Ground-state bootstrap of a Hénon–Heiles potential with quartic confinement

On the whole of ℝ², with ħ = 1, H = ½(p_x² + p_y²) + V and
  V = 0.5(x² + y²) + 0.25(x²y − y³/3) + 0.5(x² + y²)².
Bound the ground energy E₀ on both sides.

Bounds, including derived ones, are rounded outwards (lower ones down, upper ones up). Widths and growth factors come from the printed numbers, and keep two significant digits.

Expanded, V = 0.5x⁴ + x²y² + 0.5y⁴ + 0.25x²y − (1/12)y³ + 0.5x² + 0.5y². The ground state is invariant under x → −x. The partial derivatives of V are
  V_x = 2x³ + 2xy² + 0.5xy + x
  V_y = 2x²y + 2y³ + 0.25x² − 0.25y² + y
Stationarity, ⟨[H, O]⟩ = 0, gives
  O = xp_x: ⟨p_x²⟩ = 2⟨x⁴⟩ + 2⟨x²y²⟩ + 0.5⟨x²y⟩ + ⟨x²⟩
  O = yp_y: ⟨p_y²⟩ = 2⟨x²y²⟩ + 2⟨y⁴⟩ + 0.25⟨x²y⟩ − 0.25⟨y³⟩ + ⟨y²⟩
  O = p_y: 2⟨x²y⟩ + 2⟨y³⟩ + 0.25⟨x²⟩ − 0.25⟨y²⟩ + ⟨y⟩ = 0
So E₀ = ⟨ε⟩, with ε = 1.5x⁴ + 3x²y² + 1.5y⁴ + 0.625x²y − (5/24)y³ + x² + y².

Every state has ⟨O†O⟩ ≥ 0, and the ground state also has ⟨O†[H, O]⟩ ≥ 0, as O cannot lower its energy. For O = ∂_x + W, with a polynomial W, these are ⟨P⟩ ≥ 0 and ⟨N⟩ ≥ 0, where
  P = xV_x + W² − W_x, N = ½V_xx − 2WV_x + 0.5|∇W|², and likewise in the other variables.

From below:
  O = ∂_x + 1.5x + 0.1xy: P₁ = 2x⁴ + 2.01x²y² + 0.8x²y + 3.25x² − 0.1y − 1.5
  O = ∂_y + 1.5y + 0.1x² − 0.1y²: P₂ = 0.01x⁴ + 1.98x²y² + 2.01y⁴ + 0.55x²y − 0.55y³ + 3.25y² + 0.2y − 1.5
  ε − 0.5P₁ − 0.5P₂ = 0.495x⁴ + 1.005x²y² + 0.495y⁴ − 0.05x²y + (1/15)y³ − 0.625x² − 0.625y² − 0.05y + 1.5
This equals 1.27 + Σ vᵀGv, where the positive pivots of G's Gaussian elimination show that it is a sum of squares:
  v = (y², x², y, 1), G = [0.495, 0.4525, 1/30, −0.32; 0.4525, 0.495, 0.022, −0.324; 1/30, 0.022, 0.015, −0.025; −0.32, −0.324, −0.025, 0.23], pivots ≈ 0.50, 0.081, 0.012, 0.0071
  v = (xy, x), G = [0.1, −0.047; −0.047, 0.023], pivots ≈ 0.10, 9.1×10⁻⁴
Hence E₀ ≥ 1.27.

From above:
  O = ∂_x + 2.1x: N₃ = −8.4x⁴ − 8.4x²y² − 2.1x²y − 1.2x² + y² + 0.25y + 2.705
  O = ∂_y + 2.1y: N₄ = −8.4x²y² − 8.4y⁴ − 1.05x²y + 1.05y³ + x² − 1.2y² − 0.25y + 2.705
  −ε − 0.25N₃ − 0.25N₄ = 0.6x⁴ + 1.2x²y² + 0.6y⁴ + 0.1625x²y − (13/240)y³ − 0.95x² − 0.95y² − 1.3525
This equals −1.78 + Σ vᵀGv:
  v = (y², x², y, 1), G = [0.6, 0.54, −13/480, −0.49; 0.54, 0.6, 0.02725, −0.4885; −13/480, 0.02725, 0.03, 0; −0.49, −0.4885, 0, 0.4275], pivots ≈ 0.60, 0.11, 0.0054, 0.0075
  v = (xy, x), G = [0.12, 0.054; 0.054, 0.027], pivots ≈ 0.12, 0.0027
Hence E₀ ≤ 1.78.

Give weight 1 to x and y and weight 2 to each momentum. Both conditions, for all O up to a total weight, and stationarity, for products of two such O, form a semidefinite program in the moments. Its least and greatest ⟨H⟩ bound E₀, and its duals are checked exactly. The width between the bounds is relative to the zero-point energy, E₀ − min V ≈ 1.48.

constraints | free moments | lower | upper | width | seconds
⟨V⟩ with position moments only | 8 | −0.0001 | none | — | 0.02
weight 2, without ⟨O†[H, O]⟩ ≥ 0 | 7 | 1.30 | none | — | 0.02
weight 2 (8 operators) | 9 | 1.30 | 1.76 | 0.31 | 0.04
weight 3 (16 operators) | 19 | 1.4744 | 1.492 | 0.012 | 0.07
weight 4 (30 operators) | 29 | 1.4754780 | 1.47565 | 1.2×10⁻⁴ | 0.2
weight 5 (50 operators) | 47 | 1.47548148 | 1.47548158 | 6.8×10⁻⁸ | 0.7

Trial states give E₀ ≤ 1.4784 (Hartree product) and E₀ ≤ 1.47548149 (44 oscillator states a variable). The bootstrap's upper bound passes the first at weight 4.

With constraints left out at weight 4, each bound's distance from the opposite end of the best interval, [1.47548148, 1.47548149], grows by the factor in brackets:

restriction | lower | upper
no product of two momenta | 1.475451 (×8.7) | 1.47566 (×1.1)
no O above weight 2 mixes variables | 1.4718 (×1100) | 1.4864 (×65)
⟨O†O⟩ only without momenta | 1.22 (×73000) | 1.495 (×120)
⟨O†[H, O]⟩ ≥ 0 only to weight 3, stationarity kept | 1.47452 (×280) | 1.492 (×98)
no O of weight 4 acts on y | 1.47495 (×150) | 1.486 (×62)

The same constraints bound other means. The further columns are uncertified.

mean of | certified at weight 4 | a loose optimum at weight 2, without ⟨O†[H, O]⟩ ≥ 0 | Hartree product state
y | [−0.00006, 0.00006] | 0 within 10⁻⁴ | −0.0018
x² | [0.28380, 0.28402] | 0.33 | 0.28
y² | [0.28380, 0.28402] | 0.33 | 0.28
x²y² | [0.07581, 0.07592] | 0.054 | 0.080
x⁴ | [0.22753, 0.22769] | 0.16 | 0.22
p_x² | [0.88915, 0.88935] | 0.76 | 0.89

The covariance of x² and y² is in [−0.00486, −0.00462], so they are anticorrelated. O = x − 0.04xy − 0.05x³ − 0.05xy² has zero mean, ⟨O[H, O]⟩ ≤ 0.4475 and ⟨O²⟩ ≥ 0.2549, so E₁ − E₀ ≤ 1.756 (diagonalization gives 1.753). The variance of x is at least 0.283, so the dipole sum rule makes its polarizability at least 4 × 0.283² ≥ 0.320.